The best shape of cluster for the t–J model on the strained honeycomb lattice at n = 7/8

Spin-½ electrons move on an infinite two-dimensional lattice with sites A and B in each cell, and the operators c are projected so that no site is doubly occupied. Each cell's bonds, with the far end's cell offset in brackets, are of two types:
  α (zigzag chains): B–A(1,0), B–A(0,1), with t = 1, J = 0.4
  β (between chains): A–B, with t = 1.5, J = 0.9
Each site has three bonds.

  H = Σ_bonds [−t T_ij + J(S_i·S_j − (1/4) n_i n_j)],

with T_ij = Σ_σ (c†_iσ c_jσ + h.c.), n_i = n_i↑ + n_i↓ and S_i the spin at i. There are n = 7/8 electrons per site, or 7/4 per cell, and e is the ground-state energy per site.

Which of these clusters of eight sites gives the highest lower bound on e? Sites are named by position, so B10 is site B of cell (1,0).
  (a) A03 B03 B12 A13 B21 A22 B30 A31
  (b) B00 A01 B01 A02 B02 B11 A12 A21
  (c) B00 A01 B01 B02 A11 B11 A12 A21
  (d) A02 B02 B10 A11 B11 A12 B20 A21
  (e) A01 B01 A02 B02 B10 A11 A20 B20
  (f) A01 B01 A02 B02 A10 B10 A11 B11
  (g) A00 B00 A01 B01 A02 A10 B10 A11
  (h) A01 B01 A02 B02 B10 A11 B11 A12
  (i) A00 B00 A01 B01 A10 B10 A11 B11

Bounds are rounded outwards (lower ones down, upper ones up), and a tiny safety margin can shift even round values. Gaps come from the printed numbers.

Averaging a ground state over the lattice's symmetries keeps its energy and gives equivalent terms equal means. All sites are equivalent. So if a cluster operator h has the same total coefficient, for each type of term, as one cell of H − μ Σ n_i, then 2e − 1.75μ = ⟨h⟩, which is at least the lowest level λ of h over all sectors of particle number and Sᶻ. Each bound has its own best μ, and a cluster's means refer to a mixture of the lowest states of h with the right density. A cell has two α bonds and one β bond, so with the sites numbered as listed, equal weights are:
cluster | bonds | shape | weight of a bond (α, β) | of a site
(a) | α 24 34 36 56 58 78, β 12 | path | 1/3, 1 | 1/4
(b) | α 12 34 57 67 68, β 23 45 | path | 2/5, 1/2 | 1/4
(c) | α 12 35 47 67 68, β 23 56 | tree | 2/5, 1/2 | 1/4
(d) | α 26 34 56 58 78, β 12 45 | tree | 2/5, 1/2 | 1/4
(e) | α 23 26 56 57, β 12 34 78 | tree | 1/2, 1/3 | 1/4
(f) | α 23 27 67, β 12 34 56 78 | tree | 2/3, 1/4 | 1/4
(g) | α 23 26 45 48 78, β 12 34 67 | 6-ring, two dangling sites | 2/5, 1/3 | 1/4
(h) | α 23 26 48 56 78, β 12 34 67 | 6-ring, two dangling sites | 2/5, 1/3 | 1/4
(i) | α 23 25 47 67, β 12 34 56 78 | 6-ring, two dangling sites | 1/2, 1/4 | 1/4

Upper bounds come from trial states. Uncorrelated sites, filled at random, have energy about −0.1627. A Fermi sea with one fixed spin direction on each site in a tripled cell (a net spin of 0.10 per site, densities that differ by up to 0.40 on equivalent sites) gives e ≤ −0.5456. Separate strips holding 11/12 of the bonds, in matrix-product states of bond dimension 120, give e ≤ −0.7602. A gap is the distance from a lower bound to −0.7602, relative to the energy −0.1627 + 0.7602 = 0.5975 gained over the uncorrelated sites.

Each bound is at its best μ. N lists the particle numbers in one optimal mixture, with uncertified probabilities.
cluster | equal weights | optimized weights | gap | N | seconds
(a) | −1.0496 | −0.9358 | 29% | 7 | 2
(b) | −0.9473 | −0.8980 | 23% | 7 | 0.7
(c) | −0.9440 | −0.8657 | 18% | 7 | 1
(d) | −0.9582 | −0.8660 | 18% | 7 | 1
(e) | −0.9527 | −0.8637 | 17% | 7 | 3
(f) | −0.9648 | −0.8502 | 15% | 7 | 0.8
(g) | −0.8878 | −0.8550 | 16% | 7 | 1
(h) | −0.8939 | −0.8500 | 15% | 7 | 0.9
(i) | −0.8813 | −0.8513 | 15% | 7 | 0.4

Cluster (h) is best after optimization, while with equal weights (i) is best. Reweighting helps (f) most, by 0.1146.

The weights of (a), at μ = 2.31, round to
  h = −0.04 T_24 − 1.48 T_34 − 0.31 T_36 − 0.07 T_56 − 0.07 T_58 − 0.03 T_78 − 1.5 T_12 + 0.7 S_2·S_4 + 0.07 S_3·S_4 + 0.02 S_3·S_6 + 0.01 S_5·S_6 + 0.9 S_1·S_2 − 0.06 n_2 n_4 − 0.56 n_3 n_4 − 0.2 n_3 n_6 + 0.23 n_5 n_6 + 0.12 n_5 n_8 + 0.27 n_7 n_8 − 0.225 n_1 n_2 − 0.95 n_1 − 0.41 n_2 − 0.95 n_3 − 0.69 n_4 − 0.47 n_5 − 0.38 n_6 − 0.29 n_7 − 0.48 n_8.
With 0, 1, 2, … electrons the lowest levels are about 0.00, −2.34, −4.66, −5.26, −5.73, −5.887, −5.910, −5.915, −5.905. The proved minimum gives e ≥ [−5.9146 + 2.31 × 1.75]/2 ≥ −0.9361. A separate certificate, not shown, has less rounded coefficients, and its own minimum over all particle numbers gives −0.9358.

For (h), at μ = 1.85, h is the sum over rows of the coefficient times the average of the operators.
operators | equal share | mean at equal shares (uncertified) | optimized coefficient, rounded
T_ij on α bonds, total −2:
  T_23 | 1/5 | 0.22 | −0.52
  T_26 | 1/5 | 0.31 | −0.93
  T_48 | 1/5 | 0.26 | −0.02
  T_56 | 1/5 | 0.23 | −0.44
  T_78 | 1/5 | 0.32 | −0.09
T_ij on β bonds, total −1.5:
  T_12 | 1/3 | 0.17 | −0.55
  T_34 | 1/3 | 0.21 | −0.28
  T_67 | 1/3 | 0.37 | −0.67
S_i·S_j on α bonds, total 0.8:
  S_2·S_3 | 1/5 | −0.08 | 0.19
  S_2·S_6 | 1/5 | −0.06 | 0.37
  S_4·S_8 | 1/5 | −0.20 | −0.01
  S_5·S_6 | 1/5 | −0.21 | 0.19
  S_7·S_8 | 1/5 | −0.31 | 0.06
n_i n_j on α bonds, total −0.2:
  n_2 n_3 | 1/5 | 0.75 | −0.22
  n_2 n_6 | 1/5 | 0.65 | −0.37
  n_4 n_8 | 1/5 | 0.74 | 0.18
  n_5 n_6 | 1/5 | 0.73 | −0.01
  n_7 n_8 | 1/5 | 0.68 | 0.22
S_i·S_j on β bonds, total 0.9:
  S_1·S_2 | 1/3 | −0.57 | 0.38
  S_3·S_4 | 1/3 | −0.54 | 0.05
  S_6·S_7 | 1/3 | −0.34 | 0.47
n_i n_j on β bonds, total −0.225:
  n_1 n_2 | 1/3 | 0.80 | −0.13
  n_3 n_4 | 1/3 | 0.79 | 0.105
  n_6 n_7 | 1/3 | 0.63 | −0.2
n_i, total −3.7:
  n_1 | 1/8 | 0.95 | −0.14
  n_2 | 1/8 | 0.86 | −0.66
  n_3 | 1/8 | 0.90 | −0.46
  n_4 | 1/8 | 0.89 | −0.48
  n_5 | 1/8 | 0.94 | −0.27
  n_6 | 1/8 | 0.79 | −0.82
  n_7 | 1/8 | 0.83 | −0.44
  n_8 | 1/8 | 0.84 | −0.43
The levels are about 0.00, −2.04, −3.27, −4.01, −4.53, −4.80, −4.926, −4.938, −4.89. The proved minimum gives e ≥ [−4.9377 + 1.85 × 1.75]/2 = −0.8501. A separate certificate with less rounded coefficients gives −0.8500. Equal weights let ⟨S_2·S_6⟩ exceed ⟨S_7·S_8⟩ by 0.25, and the optimum brings both to about −0.15.

The gap 0.0898 of (h) splits among the terms of H by the difference of their uncertified means:
term | coefficient per site | mean in the bound | in the best trial state | part of the gap
T_ij on α bonds | −1 | 0.230 | 0.174 | 0.056
T_ij on β bonds | −0.75 | 0.247 | 0.228 | 0.014
S_i·S_j on α bonds | 0.4 | −0.152 | −0.076 | 0.030
n_i n_j on α bonds | −0.1 | 0.750 | 0.757 | −0.001
S_i·S_j on β bonds | 0.45 | −0.477 | −0.497 | −0.009
n_i n_j on β bonds | −0.1125 | 0.750 | 0.754 | −0.0005

Two shapes can share H, each adding its own λ. Pairing (h) with (i) gives −0.8499, and pairing it with (a), (b), (c), (d), (e), (f) or (g) gains nothing at this precision.

Result: −0.8499 ≤ e ≤ −0.7602, a gap of 15%. The lower bound comes from pairing (h) with (i), by a separate certificate that is not shown. The best mean-field energy found, −0.5456, is too high by 0.2146 to 0.3043.

With J set to zero, the optimized bounds become (a) −0.4376, (b) −0.4376, (c) −0.4376, (d) −0.4376, (e) −0.4376, (f) −0.4376, (g) −0.4376, (h) −0.4376 and (i) −0.4376, so now (a), (b), (c), (d), (e), (f), (g), (h) and (i) tie for best.